Certifying the spin gap of a complete bipartite graph of 2 and 4 sites in the Hubbard model

The six sites have one orbital each, and the eight bonds are 2–3, 1–3, 1–4, 1–5, 1–6, 2–4, 2–5 and 2–6. The Hamiltonian is H = −t Σ hᵢⱼ + U Σ nᵢ↑nᵢ↓, where hᵢⱼ = Σσ (c†ᵢσ cⱼσ + h.c.) hops along a bond. Here t = 1 and U = 2, so energies are in units of t.

For six electrons in this finite lattice model, E(S) is the lowest energy with total spin S. Which spin lies lowest, and by how much?

Bounds are rounded outwards (lower ones down, upper ones up, after a tiny safety margin that can shift even round values). Gaps and percentages come from the rounded numbers.

The one-electron levels are ±2.828 and 0 (four times), so six free electrons leave an open shell, with four in the four orbitals at 0. Sites 3, 4, 5 and 6 form one sublattice, against two in the other, so Lieb's theorem gives S = 1, but not the size of the gap.

S | multiplets | free electrons | E(S) ≤ (numerical eigenvector)
0 | 175 | −5.66 | −3.941
1 | 189 | −5.66 | −4.278
2 | 35 | −5.66 | −4.147
3 | 1 | 0.00 | 0.001

The trial states suggest Δ = E(2) − E(1) ≈ 0.131, but a positive lower bound on Δ needs a lower bound on E(2) above −4.278. We minimize ⟨H⟩ over moments for which ⟨A†B⟩ is a positive semidefinite matrix, and verify the dual solution in interval arithmetic. The sector enters as ⟨A†Z⟩ = 0 for Z = Σnᵢ − 6 and the total Sᶻ − S and S⁺, which annihilate a multiplet's top state. Operators that lead to an impossible sector are set to annihilate the state. Moments are averaged over particle–hole conjugation and the 48 permutations of the sites that preserve H. Rung 0 draws A and B from 1, cᵢσ, nᵢ, nᵢ↑nᵢ↓, cᵢ↑cᵢ↓ and the spins Sᵢ, and each later rung adds a family, all together with adjoints, spin-rotated images and i ↔ j.

rung | added | moments | seconds | E(1) ≥ | E(2) ≥ | Δ ≥ | Δ ≤
0 | – | 26 and 26 | 0.09 | −5.657 | −5.657 | −1.379 | 1.510
1 | nᵢ↓cᵢ↑ on the 6 sites | 33 and 33 | 0.1 | −4.684 | −4.172 | 0.106 | 0.537
2 | Sᶻᵢcⱼ↑ + S⁻ᵢcⱼ↓ on the 8 bonds | 52 and 52 | 0.2 | −4.313 | −4.153 | 0.125 | 0.166
3 | Sᶻᵢcₖ↑ + S⁻ᵢcₖ↓ on the 7 pairs i, k two bonds apart | 67 and 67 | 0.2 | −4.300 | −4.148 | 0.130 | 0.153
4 | c†c and cc on all 15 pairs (the D, Q and G conditions) | 86 and 86 | 0.4 | −4.280 | −4.148 | 0.130 | 0.133

Rung 1 is the first to prove Δ > 0, and the last bracket is 2.3% as wide as the expected gap. For the other spins, rung 3 gives E(0) ≥ −4.146 and a certified diagonalization gives E(3) ≥ −0.001. So the ground state is a triplet, and these bounds put every other spin at least 0.130 higher. Here the sectors are small enough for verified Cholesky factorizations of H − E. With the numerical eigenvectors they give −4.2783 ≤ E(1) ≤ −4.2782 and −4.1472 ≤ E(2) ≤ −4.1471, so 0.1310 ≤ Δ ≤ 0.1312. The differences of each rung's two lower bounds, 0.512, 0.160, 0.152 and 0.132 from rung 1 on, are only estimates. At rung 4, a rotation-invariant mixture with only ⟨S²⟩ ≥ 6 has 40 moments and gives E(2) ≥ −4.154, a loss of 0.006. Keeping Sᶻ = 2 but dropping the condition on S⁺ gives −4.148, with no loss at these digits.

Some uncertified moments at rung 4, beside the symmetry-averaged trial states', are:

moment | S = 1, optimum | S = 1, trial | S = 2, optimum | S = 2, trial
⟨Sᶻ₁⟩ | −0.160 | −0.161 | 0.236 | 0.236
⟨Sᶻ₃⟩ | 0.330 | 0.331 | 0.382 | 0.382
⟨h₁₃⟩ | 0.679 | 0.679 | 0.690 | 0.690
electrons per orbital at −2.828 | 1.960 | 1.960 | 1.976 | 1.976
electrons per orbital at 0.000 | 1.000 | 1.000 | 1.000 | 1.000
electrons per orbital at 2.828 | 0.040 | 0.039 | 0.024 | 0.024

For other values of U the first rungs give these lower bounds on Δ.

U | E(1) ≤ | E(2) ≤ | difference | rung 1 | rung 2 | rung 3 | rung 4
−8 | −20.352 | −12.959 | 7.393 | 7.340 | 7.359 | 7.390 | 7.392
−2 | −9.030 | −7.360 | 1.670 | 1.659 | 1.664 | 1.669 | 1.669
1 | −4.908 | −4.870 | 0.038 | 0.032 | 0.035 | 0.037 | 0.037
4 | −3.305 | −2.948 | 0.357 | 0.239 | 0.340 | 0.349 | 0.356
8 | −2.147 | −1.597 | 0.550 | 0.367 | 0.533 | 0.542 | 0.549
16 | −1.196 | −0.770 | 0.426 | 0.294 | 0.421 | 0.424 | 0.425